Positive kernels for the spin-½ chain with Heisenberg couplings 1/r³ and short-range Ising bonds

Each site n ∈ ℤ has a spin Sₙ of length ½ (ħ = 1), and

H = Σₙ Σᵣ J(r) Sₙ·Sₙ₊ᵣ + Σₙ [−0.5 SᶻₙSᶻₙ₊₁],

with J(r) = 1/r³ for every r ≥ 1. Bound the ground-state energy per site, e, with no cut-off on the range.

Bounds are rounded outwards (lower ones down, upper ones up), and each term of a lower bound, such as the self-energy, is rounded down. Gaps and percentages come from the printed numbers.

For a block of ℓ adjacent spins with total spin T, let Q(ℓ) = T² ≥ 0. Summed over positions, it holds each pair at distance r < ℓ with weight 2(ℓ − r), and each Sₙ² with weight ℓ. Since J = 1, 1/8, 1/27, 1/64, 1/125, 1/216, … is convex, the numbers a(ℓ) = [J(ℓ − 1) − 2J(ℓ) + J(ℓ + 1)]/2 are positive: a(4) ≈ 0.00689, a(5) ≈ 0.00213, a(6) ≈ 0.000828, a(7) ≈ 0.000376, …. Per site, the sum of a(ℓ)Q(ℓ) over ℓ ≥ 4 is ½G(0) Sₙ² + Σᵣ G(r) Sₙ·Sₙ₊ᵣ, where G equals J for r ≥ 3 and continues inwards along a straight line, G(2) = 101/1728, G(1) = 23/288 and G(0) = 175/1728. G is called a positive kernel because this operator is nonnegative. Odd blocks have half-integer spin and Q ≥ 3/4, so it is even at least (3/4)[a(5) + a(7) + …] ≥ 0.0020.

Taking that operator out of H leaves J − G = 265/288 at r = 1 and 115/1728 at r = 2, the short-range terms, and the self-energy −(175/3456) Sₙ² = −175/4608. Apart from that constant, this is the sum of the translates of

K = (265/576) (S₁·S₂ + S₂·S₃) + (115/1728) S₁·S₃ − (1/4) (Sᶻ₁Sᶻ₂ + Sᶻ₂Sᶻ₃),

and so at least K's lowest level per site. The sectors of K begin at −0.36541 for total Sᶻ = ±½ (3 states) and 841/6912 ≈ 0.122 for ±3/2 (1). So e ≥ −0.3655 − 0.038 + 0.002 = −0.4015.

A matrix-product state of bond dimension 24, with blocks of over 49 spins bounded piecewise by Cauchy–Schwarz, gives e ≤ −0.356. It has ⟨Q(4)⟩ = 0.80, ⟨Q(5)⟩ = 0.94, ⟨Q(6)⟩ = 0.91, ⟨Q(7)⟩ = 1.02 and ⟨Q(12)⟩ = 1.13. Its Σ a(ℓ)[⟨Q(ℓ)⟩ − min Q(ℓ)] over 4 ≤ ℓ ≤ 49 is 0.0071, which is 16% of the gap from −0.356 down to −0.4015.

Using only blocks with ℓ ≥ 6 gives G(0), …, G(4) ≈ 0.0249, 0.0215, 0.0181, 0.0147, 0.01137, so J − G ≈ 0.9785, 0.1069, 0.0223, 0.0043. Sharing each remaining term unevenly among its copies on five spins gives

K = 0.15 S₁·S₂ + 0.33925 S₂·S₃ + 0.33925 S₃·S₄ + 0.15 S₄·S₅ + 0.1069 S₂·S₄ + 0.01115 S₁·S₄ + 0.01115 S₂·S₅ + 0.0043 S₁·S₅ − 0.1 Sᶻ₁Sᶻ₂ − 0.15 Sᶻ₂Sᶻ₃ − 0.15 Sᶻ₃Sᶻ₄ − 0.1 Sᶻ₄Sᶻ₅.

The sectors of K begin at −0.3668 for total Sᶻ = ±½, −0.254 for ±3/2 and 0.153 for ±5/2. So e ≥ −0.3668 − 0.0094 (self-energy) + 0.0004 (odd blocks) − 0.0001 (rounding of the couplings) = −0.3759.

Below, couplings that fit in a cluster are bounded by minimizing over density matrices with equal left and right marginals. The longer ones are each set to their least value, −0.75 J(r), or absorbed in a kernel that equals J at those distances. It is the straight line, or an optimized one that may hold any squares of weighted sums of 25 adjacent spins and reweight the odd blocks. A gap is the distance to −0.356 as a fraction of |e| ≈ 0.356.

spins | ΣJ beyond the cluster | bond by bond | gap | straight line | gap | optimized | gap | its time
3 | 0.077 | −0.449 | 26% | −0.4014 | 13% | −0.401 | 13% | 0.1 s
4 | 0.040 | −0.439 | 23% | −0.4011 | 13% | −0.401 | 13% | 0.2 s
5 | 0.024 | −0.393 | 10% | −0.3756 | 5.5% | −0.3754 | 5.4% | 0.2 s
6 | 0.016 | −0.390 | 9.6% | −0.3756 | 5.5% | −0.3754 | 5.4% | 0.2 s
7 | 0.012 | −0.3754 | 5.4% | −0.368 | 3.4% | −0.367 | 3.1% | 0.4 s
8 | 0.0088 | −0.375 | 5.3% | −0.368 | 3.4% | −0.367 | 3.1% | 2 s

Altogether −0.367 ≤ e ≤ −0.356. The lower bound comes from the table's optimized entry for eight spins, by a separate certificate that is not printed. On eight spins the optimized kernel leaves a gap of 0.011, 1.7 times smaller than the 0.019 from bounding far bonds one by one. The kernels there, and the uncertified means of Sₙ·Sₙ₊ᵣ, are:

r | J | straight-line G | optimized G | mean with the optimized G | in the trial state
0 | – | 0.0066 | 0.0070 | – | –
1 | 1.0 | 0.0060 | 0.0064 | −0.451 | −0.438
2 | 0.13 | 0.0054 | 0.0060 | 0.193 | 0.179
3 | 0.037 | 0.0049 | 0.0053 | −0.184 | −0.146
4 | 0.016 | 0.0043 | 0.0047 | 0.148 | 0.104
5 | 0.0080 | 0.0037 | 0.0041 | −0.184 | −0.093
6 | 0.0046 | 0.0031 | 0.0033 | 0.193 | 0.076
7 | 0.0029 | 0.0025 | 0.0027 | −0.451 | −0.070